Sums of squares for a spin-½ chain with XYY, ZZ and Z terms

Each site n ∈ ℤ has a spin ½, with Pauli matrices Xₙ, Yₙ, Zₙ, and

H = Σₙ [−XₙYₙ₊₁Yₙ₊₂ − 0.25 ZₙZₙ₊₁ + 1.5 Zₙ].

Bound the ground-state energy per site, e, by writing H as a constant plus squares.

Bounds are rounded outwards (lower ones down, upper ones up), but values after ≈ are rounded to the nearest. Gaps come from the printed numbers.

Term by term, e ≥ −2.75. Anticommuting terms do better, with a term shared among its translates where that helps: (−(1/3)X₁Y₂Y₃ − (1/3)X₂Y₃Y₄ − (1/3)X₃Y₄Y₅ + 1.5Z₃)² = 31/12, which leaves −0.25Z₁Z₂, so e ≥ −√(31/12) − 0.25 ≥ −1.858.

A square A†A has a nonnegative mean, and a Pauli string's lies in [−1, 1]. Write ≃ for equality once summed over translates.
A = 10 + 9Z₃ − 2X₁Y₂Y₃ − 2X₂Y₃Y₄ − 2X₃Y₄Y₅ has A†A = 193 + 180Z₃ − 40X₁Y₂Y₃ − 40X₂Y₃Y₄ − 40X₃Y₄Y₅ ≃ 193 + 180Z₁ − 120X₁Y₂Y₃.
The summand of H is then ≃ (1/120) A†A − 193/120 − (1/4) Z₁Z₂, so e ≥ −193/120 − 1/4 = −223/120 ≈ −1.8583. That does no better than the anticommuting sets.

Matrix-product states of bond dimension χ give e ≤ −1.798 (χ = 2), −1.84555 (χ = 4) and −1.845569 (χ = 8 to 32). The best product state found has −1.750000, which puts the correlation energy at about 0.095569. Gaps to −1.845569 below are fractions of that.

A semidefinite program finds the best squares built from all strings, of limited length, in a window of sites, with leftover terms of H bounded by their size:

most factors | most sites spanned | window | strings | e ≥ | gap | time
1 | 1 | 4 | 13 | −2.75 | 946% | 0.01 s
1 | 1 | 12 | 37 | −2.75 | 946% | 0.01 s
2 | 2 | 4 | 40 | −1.870 | 26% | 0.01 s
2 | 2 | 10 | 112 | −1.8501 | 4.7% | 0.05 s
2 | 3 | 6 | 100 | −1.8480 | 2.5% | 0.04 s
3 | 3 | 4 | 112 | −1.8501 | 4.7% | 0.03 s
3 | 3 | 6 | 208 | −1.8475 | 2.0% | 0.1 s
2 | 3 | 10 | 184 | −1.84653 | 1.0% | 0.1 s
3 | 3 | 8 | 304 | −1.84571 | 0.15% | 0.5 s
3 | 3 | 12 | 496 | −1.845654 | 0.089% | 4 s
3 | 4 | 6 | 397 | −1.8475 | 2.0% | 0.5 s
4 | 4 | 6 | 640 | −1.8475 | 2.0% | 2 s

So −1.845654 ≤ e ≤ −1.845569. The lower bound comes from the row (3, 3, 12), by a separate certificate that is not printed. The row (2, 3, 10) falls from −1.84653 to −1.8485 when the squares may not use Yₙ anywhere, −1.8484 without XₙYₙ₊₁, −1.8480 without Xₙ, −1.8480 without XₙXₙ₊₁, −1.8480 without YₙYₙ₊₁, −1.8479 without YₙXₙ₊₁, −1.8469 without ZₙYₙ₊₁ and −1.8468 without XₙZₙ₊₁. Other strings, which it uses no more than these, were not tested.

uncertified mean | best row's optimum | trial state
XₙYₙ₊₁Yₙ₊₂ | 0.184 | 0.183
ZₙZₙ₊₁ | 0.965 | 0.965
Zₙ | −0.947 | −0.947